Is there a gap in a qutrit chain with the moves 02 ↔ 11 and 12 ↔ 21?

Each site of an infinite chain has the states |0⟩, |1⟩, |2⟩, and H = Σhᵢ, where hᵢ acts on 2 consecutive sites as P₁ + P₂ + P₃, with orthogonal projectors on
P₁: 2|02⟩ − 3|11⟩
P₂: |12⟩ − 2|21⟩
P₃: the span of |01⟩, |10⟩, |22⟩
Bound Δ, the infimum of the positive spectrum over all finite defects and domain walls between zero-energy states.

All bounds are rounded outwards (lower ones down, upper ones up). The percentage width comes from the printed bounds, as does the percentage after “at least”, which is rounded down.

The moves conserve the count N(1) + 2N(2). Up to period 3, the repeating pattern on which no term acts is 0.

Upper bounds. H maps a finite defect in such patterns only to other shapes and positions of it, and any positive level among these is at least Δ. A search of hundreds of defects for low levels gave these examples:
- …000 201 000… and …000 1101 000… form a closed class, which stays in place. On it 13H = [[30,−6], [−6,61]]. Here the lowest level is (91 − √1105)/26 ≤ 2.222.
- …000 1 000… cannot move. On it H = 2.
- …000 2 000… and …000 11 000… form a closed class, which stays in place. On it 13H = [[4,−6], [−6,35]]. Here the lowest level is (39 − √1105)/26 ≤ 0.221480.

On 3 sites, h₁+h₂ splits the strings on which it acts into connected classes:
001 (and 3 more with this spectrum): 1
002 011 (and 1 more with this spectrum): [[4,−6], [−6,22]]/13, characteristic polynomial 13x² − 26x + 4, eigenvalues (13 − 3√13)/13, (13 + 3√13)/13
010 (and 2 more with this spectrum): 2
012 021 102 111: [[78,−26,0,0], [−26,72,0,−30], [0,0,85,−30], [0,−30,−30,90]]/65, characteristic polynomial (x − 1)(x − 2)(845x² − 1690x + 648), eigenvalues (65 − √985)/65, 1, (65 + √985)/65, 2
022 112 121 202 211: [[85,−30,0,0,0], [−30,58,−26,0,0], [0,−26,65,0,−26], [0,0,0,20,−30], [0,0,−26,−30,97]]/65, characteristic polynomial (x − 1)(4225x⁴ − 16900x³ + 20449x² − 7098x + 576), eigenvalues 0.117, 0.384, 1, 1.62, …
120 210: [[1,−2], [−2,9]]/5, characteristic polynomial 5x² − 10x + 1, eigenvalues (5 − 2√5)/5, (5 + 2√5)/5
122 212 221: [[6,−2,0], [−2,5,−2], [0,−2,9]]/5, eigenvalues 3/5, 7/5, 2

A short certificate, checked exactly, is M = 0.59{h₁,h₂} + 0.41{h₂,h₃} + {h₁,h₃} + ΣᵢΣ_P aᵢ(P) Pᵢ ≥ 0, where h = ΣP:
projector | a₁, a₂, a₃ | 1 − Σa
P₁ | 0.33, 0.34, 0.16 | 0.17
P₂ | 0.75, 0.18, −0.1 | 0.17
P₃ | 0.01, 0.75, 0.07 | 0.17
The anticommutators have total weight 1 at each distance up to 2, as in H², and farther terms commute and have products ≥ 0. So the translates of M add up to at most H² − 0.17H, and Δ ≥ 0.17.

Lower bounds. Let εₘ be the least nonzero level of m consecutive terms with open ends. Terms more than 1 apart commute, so their products are ≥ 0, and ‖h‖ ≤ 1. Squaring the block and adding its translates, as Knabe did, then gives Δ ≥ (mεₘ − 1)/(m − 1), which no length below makes positive. More flexibly, a semidefinite program makes Σᵢⱼhᵢhⱼ/(m − |i − j|) − γΣhᵢ/m + Y⊗1 − 1⊗Y ≥ 0 on the block, where Y acts on the excited states of m − 1 terms, within each class of strings that they connect. Over all translates Y cancels and only distant products are missing, so H² ≥ γH and Δ ≥ γ.
m | largest matrix | εₘ ≥ | in the class of | unknowns in Y | γ | seconds
2 | 5 | 0.1055 | 120 | 5 | fails (≈ −0.65) | 0.02
3 | 12 | 0.1055 | 1200 | 47 | 0.221479 | 0.09
4 | 30 | 0.1055 | 12000 | – | not run | 0.03
5 | 76 | 0.1055 | 120000 | – | not run | 0.07
6 | 196 | 0.1055 | 1200000 | – | not run | 0.2

What mattered at m = 3. Each version of that inequality is limited by a worst block state (uncertified), whose products at distance 0, 1, … add up to about the best γ, in units of its energy. With Y = 0 it has 50, 50, ≈0% of its energy on successive terms, whereas Y forces equal shares.
version | % of its energy in the leading parts of h | products by distance | γ
Y = 0 | P₂: 50, P₃: 50 | 1.000, −1.342, ≈0 | none
no products beyond distance 1 | P₁: 46, P₃: 31, P₂: 23 | 1.000, −1.248 | none
full | P₁: 70, P₃: 30 | 1.000, −1.083, 0.305 | 0.221479

So 0.221479 ≤ Δ ≤ 0.221480, a width of under 0.001% of the upper bound. The level ε₆ ≤ 0.1056, with 50, 50, ≈0, ≈0, ≈0, ≈0% of its energy on successive terms, lies at least 52% below Δ: the ends put it inside the bulk gap.